BH₃⁷⁺ as an even chain, lowest π state: a two-sided bound from Temple's inequality, with the next level bounded by Sturmians

An electron moves around these fixed nuclei, with positions (x, y, z) in bohr:
  1: charge 5 at (0, 0, −0.023)
  2: charge 1 at (0, 0, 0.477)
  3: charge 1 at (0, 0, 0.977)
  4: charge 1 at (0, 0, 1.477)
E is the lowest level that is odd in x. In atomic units, without the constant repulsion between the nuclei, H = −∇²/2 + V, where V is the sum over the nuclei of −(charge)/(distance from the nucleus). The lowest such state is χ = x times a positive function, as it has no nodes beyond those that its symmetry forces. Since ∇²χ = 0, ∇²(χf) = χΔf, where Δf = ∇²f + 2∇χ·∇f/χ.
A variational calculation with many Gaussians gives E ≈ −5.836 (computed). It guides the search, but the proof does not rely on it. The task is to bound E from both sides, without a basis set. Proved bounds are rounded outwards at each step, and the window comes from the printed bounds.

Let E₁ be the next level among states that are odd in x and even in y, as the lowest one is. On these states (H − E)(H − E₁) ≥ 0, as no level lies between. For a trial state with mean ⟨H⟩ < E₁ and variance σ² = ⟨H²⟩ − ⟨H⟩², that gives
  ⟨H⟩ − σ²/(E₁ − ⟨H⟩) ≤ E ≤ ⟨H⟩ (Temple's inequality).
E₁ may be replaced by a proved lower bound that is still above ⟨H⟩, but not by a variational estimate, which is too high. So first bound E₁ from below.

Let T = (k² − ∇²)/2. By the Birman–Schwinger principle, H has as many levels below −k²/2 as −kT⁻¹V has eigenvalues above k. For one nucleus of charge Z, that operator's eigenvalues are Z/n, and its eigenfunctions are the Sturmians of shell n, which are hydrogen-like orbitals that all have the exponent k. Keep the shells n ≤ N on each nucleus, and raise its other eigenvalues to Z/(N + 1). In the inner product ⟨f|T|g⟩, that gives
  −kT⁻¹V ≤ C + F,
where the number C is the sum of Z/(N + 1) over the nuclei, and F is the sum of Z(1/n − 1/(N + 1)) times the projection on each shell that is kept. F has finite rank, so its eigenvalues are those of a small matrix of the Sturmians' overlaps. These are polynomials times exponentials, such as (1 + kR) exp(−kR) for two 1s Sturmians a distance R apart. If C plus F's second largest eigenvalue on these states is at most k, then E₁ ≥ −k²/2. Here are the smallest such k, rounded up, as shells are added:
  N | size of the matrix | C | k | F's two largest eigenvalues | −k²/2, rounded down
  2 | 4 | 2.667 | 2.95 | 0.977, 0.275 | −4.4
  3 | 12 | 2.000 | 2.74 | 1.572, 0.735 | −3.8
At k = 2.74, the condition was verified in interval arithmetic, which proves E₁ ≥ −3.8.

Terms that are alike share a coefficient, and are written as sums:
  Σ is over all the nuclei
  Σ_A is over nucleus 1
  Σ_B is over nucleus 2
  Σ_C is over nucleus 3
  Σ_D is over nucleus 4
  Σ_K is over the pair (1, 2), 0.50 apart
  Σ_L is over the pair (2, 3), 0.50 apart
  Σ_M is over the pair (3, 4), 0.50 apart
Inside a sum, a is the electron's distance from the first nucleus and b from the second. So |∇a| = 1 and Δa = 4/a, and c = ∇a·∇b is the cosine of the angle between the directions to the two nuclei. Also r² = x² + y² + z².

Now take ψ = χP, with P a combination of Slater-like functions, so that Hψ = χ(VP − ΔP/2). The variance is the mean square of Hψ/ψ − ⟨H⟩, the deviation of the local energy. The tables of regions show where that is large, but do not steer the search. Each round scans a fixed list of functions, with exponents and constants sized from the variational calculation, skipping any that are nearly combinations of those in use. Of the candidates that do not raise ⟨H⟩ too far, it keeps the one that gives the least σ². The others shown are sampled afterwards, favouring a low σ² or ⟨H⟩ but leaving out near-ties with the one kept. These rounds are only computed, and the last state is then treated rigorously.

Using the computed E, draw an exponent at random near 0.9√(−2E), and round it. Start with equal orbitals on all the nuclei, P = Σ(exp(−3.3a)).
Then ⟨H⟩ ≈ −4.76 and σ² ≈ 7.6. Temple's correction is about 7.6/0.96 ≈ 7.9.

Round 1. The variance comes from these regions:
  region | probability | share of σ² | mean deviation there
  within 0.2 of nucleus 2 | under 0.5% | 6% | 11
  within 0.2 of nucleus 3 | under 0.5% | 10% | 15
  within 0.2 of nucleus 4 | under 0.5% | 14% | 21
  over 1 from every nucleus | 19% | 4% | −1.1
  elsewhere | 81% | 66% | 0.1
Some of the candidates have these Laplacians:
  f = Σ_B(a exp(−3.3a)), Δf = Σ_B((4/a − 19.8 + 10.89a) exp(−3.3a)).
  f = Σ_M((a − b)² exp(−1.65a − 1.65b)), Δf = Σ_M((8(a − b)/a − 6.6(a − b)²/a − 8(a − b)/b − 6.6(a − b)²/b + 4(1 − c) + 5.445(1 + c)(a − b)²) exp(−1.65a − 1.65b)).
  f = Σ_K(exp(−3.3a − 1.65b)), Δf = Σ_K((−13.2/a − 6.6/b + 2.7225(5 + 4c)) exp(−3.3a − 1.65b)).
  f = Σ_A(exp(−3.3a)), Δf = Σ_A((10.89 − 13.2/a) exp(−3.3a)).
  f = Σ_A(exp(−3.3a)/(1 + a)), Δf = Σ_A((−13.2/(a(1 + a)) + 10.89/(1 + a) − 4/(a(1 + a)²) + 6.6/(1 + a)² + 2/(1 + a)³) exp(−3.3a)).
With the coefficients that minimize σ² for each of the 90 candidates, the results include:
  function | its coefficient | ⟨H⟩ | σ²
  Σ_B(a exp(−3.3a)) | 9.2 | −5.33 | 1.98
  Σ_M((a − b)² exp(−1.65a − 1.65b)) | −3.9 | −4.84 | 6.06
  Σ_K(exp(−3.3a − 1.65b)) | 3.4 | −5.08 | 6.57
  Σ_A(exp(−3.3a)) | 12 | −5.70 | 1.45
  Σ_A(exp(−3.3a)/(1 + a)) | 3.6 | −5.39 | 5.17
Keep Σ_A(exp(−3.3a)). Rounded, P = Σ(exp(−3.3a)) + 10 Σ_A(exp(−3.3a)).
Then ⟨H⟩ ≈ −5.71 and σ² ≈ 1.5. Temple's correction is about 1.5/1.9 ≈ 0.79.

Round 2. The variance comes from these regions:
  region | probability | share of σ² | mean deviation there
  within 0.2 of nucleus 1 | 1% | 29% | 6
  within 0.2 of nucleus 3 | under 0.5% | 3% | 9
  within 0.2 of nucleus 4 | under 0.5% | 5% | 19
  over 1 from every nucleus | 19% | 3% | −0.37
  elsewhere | 80% | 60% | within ±0.05
Some of the candidates have these Laplacians:
  f = Σ_L(b exp(−3.3a)), Δf = Σ_L((4/b − 13.2b/a + 10.89b − 6.6c) exp(−3.3a)).
  f = Σ_K(exp(−3a − 3b)), Δf = Σ_K((−12/a − 12/b + 18 + 18c) exp(−3a − 3b)).
  f = Σ_A(exp(−10a)), Δf = Σ_A((100 − 40/a) exp(−10a)).
  f = Σ_D(a² exp(−3.3a)), Δf = Σ_D((10 − 26.4a + 10.89a²) exp(−3.3a)).
  f = Σ_L((b − a) exp(−3.3b)), Δf = Σ_L((−4/a + 4/b − 13.2(b − a)/b + 6.6(c − 1) + 10.89(b − a)) exp(−3.3b)).
  f = Σ_K((a + b) exp(−1.65a − 1.65b)), Δf = Σ_K((4/a − 6.6(a + b)/a + 4/b − 6.6(a + b)/b − 6.6(1 + c) + 5.445(1 + c)(a + b)) exp(−1.65a − 1.65b)).
With the coefficients that minimize σ² for each of the 89 candidates, the results include:
  function | its coefficient | ⟨H⟩ | σ²
  Σ_L(b exp(−3.3a)) | 8.4 | −5.809 | 0.492
  Σ_K(exp(−3a − 3b)) | no gain (meaning under about 1%)
  Σ_A(exp(−3.3a)/(1 + a)) | −19 | −5.742 | 0.483
  Σ_A(exp(−10a)) | −4.0 | −5.710 | 0.970
  Σ_D(a² exp(−3.3a)) | 1.9 | −5.689 | 1.34
  Σ_L((b − a) exp(−3.3b)) | 1.9 | −5.738 | 1.22
  Σ_K((a + b) exp(−1.65a − 1.65b)) | 8.3 | −5.785 | 0.355
Keep Σ_K((a + b) exp(−1.65a − 1.65b)). Rounded, P = Σ(exp(−3.3a)) + 15 Σ_A(exp(−3.3a)) + 8 Σ_K((a + b) exp(−1.65a − 1.65b)).
Then ⟨H⟩ ≈ −5.79 and σ² ≈ 0.36. Temple's correction is about 0.36/2.0 ≈ 0.18.

Round 3. The variance comes from these regions:
  region | probability | share of σ² | mean deviation there
  within 0.2 of nucleus 1 | under 0.5% | 8% | 1.6
  within 0.2 of nucleus 2 | under 0.5% | 4% | −3.5
  within 0.2 of nucleus 3 | under 0.5% | 1% | 2.3
  within 0.2 of nucleus 4 | under 0.5% | 3% | 12
  in between | 71% | 74% | −0.1
  over 1 from every nucleus | 29% | 10% | 0.34
Some of the candidates have these Laplacians:
  f = Σ_B(a² exp(−10a)), Δf = Σ_B((10 − 80a + 100a²) exp(−10a)).
  f = Σ_K(b exp(−3.3a)), Δf = Σ_K((4/b − 13.2b/a + 10.89b − 6.6c) exp(−3.3a)).
  f = z² exp(−3.3√(2 + r²))/(2 + r²), Δf = (2/(2 + r²) − 29.7z²/((2 + r²)√(2 + r²)) − 18z²/(2 + r²)² + 10.89r²z²/(2 + r²)² + 16.5r²z²/((2 + r²)²√(2 + r²)) + 8r²z²/(2 + r²)³) exp(−3.3√(2 + r²)).
  f = Σ_K((a − b) exp(−3.3a)), Δf = Σ_K((4/a − 13.2(a − b)/a − 4/b + 6.6(c − 1) + 10.89(a − b)) exp(−3.3a)).
With the coefficients that minimize σ² for each of the 88 candidates, the results include:
  function | its coefficient | ⟨H⟩ | σ²
  Σ_B(a² exp(−10a)) | 100 | −5.798 | 0.291
  Σ_K(b exp(−3.3a)) | −16 | −5.821 | 0.0907
  z² exp(−3.3√(2 + r²))/(2 + r²) | no gain
  Σ_K((a − b) exp(−3.3a)) | 15 | −5.822 | 0.0809
Keep Σ_K((a − b) exp(−3.3a)). Rounded, P = Σ(exp(−3.3a)) + 28 Σ_A(exp(−3.3a)) + 7 Σ_K((a + b) exp(−1.65a − 1.65b)) + 15 Σ_K((a − b) exp(−3.3a)).
Then ⟨H⟩ ≈ −5.822 and σ² ≈ 0.081. Temple's correction is about 0.081/2.0 ≈ 0.041.

Round 4. The variance comes from these regions:
  region | probability | share of σ² | mean deviation there
  within 0.2 of nucleus 1 | 1% | 3% | −0.2
  within 0.2 of nucleus 2 | under 0.5% | 1% | −0.44
  within 0.2 of nucleus 3 | under 0.5% | 1% | 0.4
  within 0.2 of nucleus 4 | under 0.5% | 6% | 10
  in between | 74% | 73% | −0.07
  over 1 from every nucleus | 25% | 16% | 0.20
Some of the candidates have these Laplacians:
  f = exp(−3.3√(2 + r²)), Δf = (10.89r²/(2 + r²) + 3.3r²/((2 + r²)√(2 + r²)) − 16.5/√(2 + r²)) exp(−3.3√(2 + r²)).
  f = Σ_C(exp(−10a)), Δf = Σ_C((100 − 40/a) exp(−10a)).
  f = Σ_L(exp(−1.65a − 1.65b)), Δf = Σ_L((−6.6/a − 6.6/b + 5.445(1 + c)) exp(−1.65a − 1.65b)).
  f = Σ_M(exp(−3.3b)/(2 + a)), Δf = Σ_M((−13.2/(b(2 + a)) + 10.89/(2 + a) − 4/(a(2 + a)²) + 6.6c/(2 + a)² + 2/(2 + a)³) exp(−3.3b)).
  f = Σ_L((a² − b²) exp(−10a)), Δf = Σ_L((−80a + 40b²/a + 100a² − 100b² + 40bc) exp(−10a)).
With the coefficients that minimize σ² for each of the 87 candidates, the results include:
  function | its coefficient | ⟨H⟩ | σ²
  exp(−3.3√(2 + r²)) | −130 | −5.8311 | 0.0476
  Σ_C(exp(−10a)) | no gain
  Σ_L(exp(−1.65a − 1.65b)) | 17 | −5.8305 | 0.0324
  Σ_M(exp(−3.3b)/(2 + a)) | −2.3 | −5.8275 | 0.0471
  Σ_L((a² − b²) exp(−10a)) | no gain
Keep Σ_L(exp(−1.65a − 1.65b)). Rounded, P = Σ(exp(−3.3a)) + 124 Σ_A(exp(−3.3a)) + 26 Σ_K((a + b) exp(−1.65a − 1.65b)) + 63 Σ_K((a − b) exp(−3.3a)) + 17 Σ_L(exp(−1.65a − 1.65b)).
Then ⟨H⟩ ≈ −5.831 and σ² ≈ 0.032. Temple's correction is about 0.032/2.0 ≈ 0.016.

Round 5. The variance comes from these regions:
  region | probability | share of σ² | mean deviation there
  within 0.2 of nucleus 1 | 1% | 6% | within ±0.05
  within 0.2 of nucleus 2 | under 0.5% | 1% | 0.2
  within 0.2 of nucleus 3 | under 0.5% | 8% | 2.7
  over 1 from every nucleus | 24% | 25% | 0.15
  elsewhere | 75% | 60% | −0.05
Some of the candidates have these Laplacians:
  f = Σ_B(a³ exp(−3.3a)), Δf = Σ_B((18a − 33a² + 10.89a³) exp(−3.3a)).
  f = Σ_K((b² − a²) exp(−10b)), Δf = Σ_K((40a²/b − 80b − 100a² + 40ac + 100b²) exp(−10b)).
  f = Σ_L(exp(−1.65a − 3.3b)), Δf = Σ_L((−6.6/a − 13.2/b + 2.7225(5 + 4c)) exp(−1.65a − 3.3b)).
  f = Σ_K(exp(−3.3a)/(1 + b)), Δf = Σ_K((−13.2/(a(1 + b)) + 10.89/(1 + b) − 4/(b(1 + b)²) + 6.6c/(1 + b)² + 2/(1 + b)³) exp(−3.3a)).
With the coefficients that minimize σ² for each of the 86 candidates, the results include:
  function | its coefficient | ⟨H⟩ | σ²
  exp(−3.3√(2 + r²)) | −280 | −5.8345 | 0.0155
  Σ_B(a³ exp(−3.3a)) | −4.5 | −5.8316 | 0.0242
  Σ_K((b² − a²) exp(−10b)) | 4.1 | −5.8308 | 0.0316
  Σ_L(exp(−1.65a − 3.3b)) | −14 | −5.8331 | 0.0187
  Σ_K(exp(−3.3a)/(1 + b)) | no gain
Keep exp(−3.3√(2 + r²)). Rounded, P = Σ(exp(−3.3a)) + 93 Σ_A(exp(−3.3a)) + 33 Σ_K((a + b) exp(−1.65a − 1.65b)) + 47 Σ_K((a − b) exp(−3.3a)) + 10 Σ_L(exp(−1.65a − 1.65b)) − 280 exp(−3.3√(2 + r²)).
Then ⟨H⟩ ≈ −5.8344 and σ² ≈ 0.016. Temple's correction is about 0.016/2.0 ≈ 0.0080.
One more round still finds a gain, but only five rounds were planned, so stop here.

For the last state kept, integration with interval arithmetic on boxes, with separate bounds at the nuclei and far away, gives −5.83479 ≤ ⟨H⟩ ≤ −5.83396 and σ² ≤ 0.0159. Temple's correction is at most 0.0159/2.03 ≤ 0.00784, which proves −5.84263 ≤ E ≤ −5.83396, a window of 0.0087.